Casimir bounds for Cr₆ as a 2×3 grid

All 6 sites are Cr³⁺ (s = 3/2). H = Σ J Sᵢ·Sⱼ over 7 bonds (model values, cm⁻¹):
J = 10 on 1–2, 1–4, 2–3, 2–5, 3–6, 4–5, 5–6
Bound E₀, the lowest of its 4096 energies, by splitting H into solvable pieces.

Bounds are rounded outwards (lower ones down, upper ones up). Gaps, the slack and its shares come from the printed numbers.

If H is a sum of pieces, E₀ is at least the sum of their lowest eigenvalues. S(A) sums the spins on the sites A, so S(A)² = Σ s(s+1) + 2Σ Sᵢ·Sⱼ. Two such spins of sizes a and b, coupled to c (written a ⊗ b → c), have S(A)·S(B) = [c(c+1) − a(a+1) − b(b+1)]/2. Images are under the 4 symmetries generated by (1 3)(4 6) and (1 4)(2 5)(3 6).

Minimizing each bond, E₀ ≥ −7×10×(3/2)×(3/2 + 1) = −262.5. That would need S₂·S(1,3,5) = −3×3.75 = −11.25, below its minimum −8.25.

A star is a site with some of its neighbours. A linear program shares the couplings among stars:
  5 S₂·S(1,3,5) ≥ −5×(3/2)×(9/2 + 1) = −41.25; likewise S₅·S(2,4,6)
  5 S₁·S(2,4) ≥ −5×(3/2)×(3 + 1) = −30; likewise S₃·S(2,6), S₄·S(1,5) and S₆·S(3,5)
Pairs in several pieces get their full J: 2×5 = 10 on 1–2, 1–4, 2–5 (and pairs equivalent by symmetry). So E₀ ≥ −2×41.25 − 4×30 = −202.5. Bicliques such as S(1,5)·S(2,4) gain nothing.

Any state's mean energy bounds E₀ from above. A collinear state with 2, 4, 6 down satisfies every bond and gives −7×22.5 = −157.5. In a coupled state Sᵢ acts as gᵢS(A) (projection theorem), with g = 1 at first. Joining A to B adds the energy K times the product S(A)·S(B), where K = Σ J gᵢgⱼ over the bonds between them:
  Align S(1,3,5) to 9/2: g = 1/3.
  Align S(2,4,6) to 9/2: g = 1/3.
  S(1,3,5) with S(2,4,6), 9/2 ⊗ 9/2 → 0: product (0 − 24.75 − 24.75)/2 = −24.75, K = 7×10×(1/3)×(1/3) = 70/9, energy −192.5.
So E₀ ≤ −192.5, with S = 0.

method | certified E₀ | relative gap to −197.60
7 bonds | ≥ −262.50 | 33%
+ 12 stars | ≥ −202.50 | 2.5%
+ 2 bicliques | ≥ −202.50 | 2.5%
+ mixtures of S(A)², S(B)², S(A)·S(B) (<0.1 s) | ≥ −202.50 | 2.5%
SDP, ⟨O†O⟩ ≥ 0 for O linear in the spins (6 moments, <0.1 s) | ≥ −262.51 | 33%
SDP, O quadratic (45 moments, <0.1 s) | ≥ −197.82 | 0.11%
collinear | ≤ −157.50 | 20%
coupled | ≤ −192.50 | 2.6%
diagonalization (blocks ≤ 120, <0.1 s) | −197.61 to −197.60 | 0

Uncertified ⟨Sᵢ·Sⱼ⟩, averaged over images, in the ground state (coupled state in brackets): −2.74 (−2.75) on 1–2, −3.08 (−2.75) on 1–4, −2.62 (−2.75) on 2–5. The last split's slack, −197.6 + 202.5 = 4.9, divides among its pieces by how far their means in that state (from unrounded correlations) exceed their minima:
piece | mean | minimum | share with images
5 S₁·S(2,4) | −29.13 | −30 | 71%
5 S₂·S(1,3,5) | −40.54 | −41.25 | 29%

Diagonalization finds S = 0 for the ground state. It puts other total spins, led by 1, above −190.10, so at least 7.5 cm⁻¹ higher.